Flux 0 or π in the Hubbard model on the triangular tube

Spin-½ electrons move on an infinite one-dimensional lattice with sites A, B and C in each cell. Each cell's bonds, with the far end's cell offset in brackets, are of two types:
  α (legs): A–A(1), B–B(1), C–C(1), with t = 1
  β (rungs): A–B, A–C, B–C, with t = 1.5
Each site has four bonds.

  H = −Σ_bonds t T_ij + Σ_sites U d_i,

with T_ij = Σ_σ (c†_iσ c_jσ + h.c.), n_i = n_i↑ + n_i↓ and d_i = n_i↑ n_i↓. Here U = 16. In a second model t has the opposite sign on A–C, in every cell. Which has the lower ground-state energy per site e, at n = 1/3, 2/3, 1, 4/3 and 5/3 electrons per site?

Bounds are rounded outwards (lower ones down, upper ones up), and a tiny safety margin can shift even round values. Gaps come from the printed numbers.

Only the product of signs around a ring matters. The mean diagonal element of the k-th power of the matrix −t_ij sums closed walks of k steps. For k = 2 to 5 it is 6.5, −6.75, 90.375 and −210.9375 in the first model, and 6.5, 6.75, 90.375 and 210.9375 in the second, so rings of three sites tell them apart.

Lower bounds come from Anderson's argument. In a symmetry-averaged state equivalent terms have equal means, so one cell of H − μ Σ n_i has the same mean as any cluster operator h with the same total coefficient for each type of term. That mean is at least the lowest level of h over all particle numbers. All sites are equivalent. In the second model the symmetries may change signs of c, so within a type a hopping on a reversed bond counts with a minus sign. The coefficients are optimized on the sites A0 B0 C0 A1, and then on A0 B0 A1 B1 C1 A2 B2, there with T_ij and S_i·S_j allowed on further pairs (S_i the spin at i), in 2 s a point. Sites are named by position, so B1 is site B of cell 1. Upper bounds are from matrix-product states of bond dimension up to 56. The gap between the two is given relative to the energy that the upper bound gains over uncorrelated sites, filled at random so as to minimize just the on-site terms.

For the first model at n = 1, with sites numbered from 1 as listed, the coefficients on four sites, at μ = 7.26, round to
  h = −3 T_14 − 4.07(T_12 + T_13)/2 − 0.43 T_23 + 37.4 d_1 + 3.78(d_2 + d_3)/2 + 6.82 d_4 − 17.94 n_1 − 1.28(n_2 + n_3)/2 − 2.56 n_4.
With 0, 1, 2, … electrons the lowest levels are about 0.00, −18.95, −23.02, −24.15, −24.210, −23.13, −21.48, −16.00, 4.44. The proved minimum gives e ≥ [−24.2097 + 7.26 × 3]/3 ≥ −0.810. A separate certificate, not shown, has less rounded coefficients, and its own minimum over all particle numbers gives −0.809.

For the second, the coefficients on four sites, at μ = 7.54, round to
  h = −3 T_14 − 2.04 T_12 + 2.04 T_13 − 0.42 T_23 + 37.4 d_1 + 1.89 d_2 + 1.89 d_3 + 6.82 d_4 − 18.57 n_1 − 0.35 n_2 − 0.34 n_3 − 3.36 n_4.
The levels are about 0.00, −19.55, −24.14, −24.87, −25.047, −24.08, −22.05, −17.08, 2.76. The proved minimum gives e ≥ [−25.0475 + 7.54 × 3]/3 ≥ −0.810. A separate certificate with less rounded coefficients gives −0.809.

The table's other lower bounds, including all those on 7 sites, come from separate certificates that are not shown. Unless stated otherwise, what follows uses the better lower bound in each row.
n | model | lower bound, 4 sites | lower bound, 7 sites | upper bound | uncorrelated sites | gap
1/3 | first | −1.519 | −1.394 | −1.251 | 0 | 11%
1/3 | second | −1.167 | −1.060 | −0.967 | 0 | 9.6%
2/3 | first | −1.873 | −1.459 | −1.333 | 0 | 9.5%
2/3 | second | −1.651 | −1.374 | −1.247 | 0 | 10%
1 | first | −0.809 | −0.477 | −0.387 | 0 | 23%
1 | second | −0.809 | −0.477 | −0.387 | 0 | 23%
4/3 | first | 3.682 | 3.960 | 4.086 | 5.333 | 10%
4/3 | second | 3.460 | 3.874 | 4.001 | 5.333 | 9.5%
5/3 | first | 9.499 | 9.606 | 9.700 | 10.667 | 9.7%
5/3 | second | 9.148 | 9.273 | 9.415 | 10.667 | 11%

The second energy minus the first lies, at
  n = 1/3: between −1.060 + 1.251 = 0.191 and −0.967 + 1.394 = 0.427, so the first model is lower.
  n = 2/3: between −1.374 + 1.333 = −0.041 and −1.247 + 1.459 = 0.212, so these bounds do not decide. The trial energies differ by 0.086.
  n = 1: between −0.477 + 0.387 = −0.09 and −0.387 + 0.477 = 0.09, so these bounds do not decide. The energies are in fact equal: up to signs of c the second model reverses every t, and so does particle–hole conjugation.
  n = 4/3: between 3.874 − 4.086 = −0.212 and 4.001 − 3.960 = 0.041, so these bounds do not decide. The trial energies differ by −0.085.
  n = 5/3: between 9.273 − 9.700 = −0.427 and 9.415 − 9.606 = −0.191, so the second model is lower.
The 4-site bounds already decide n = 1/3 and 5/3. By continuity the two energies cross between n = 1/3 and 5/3.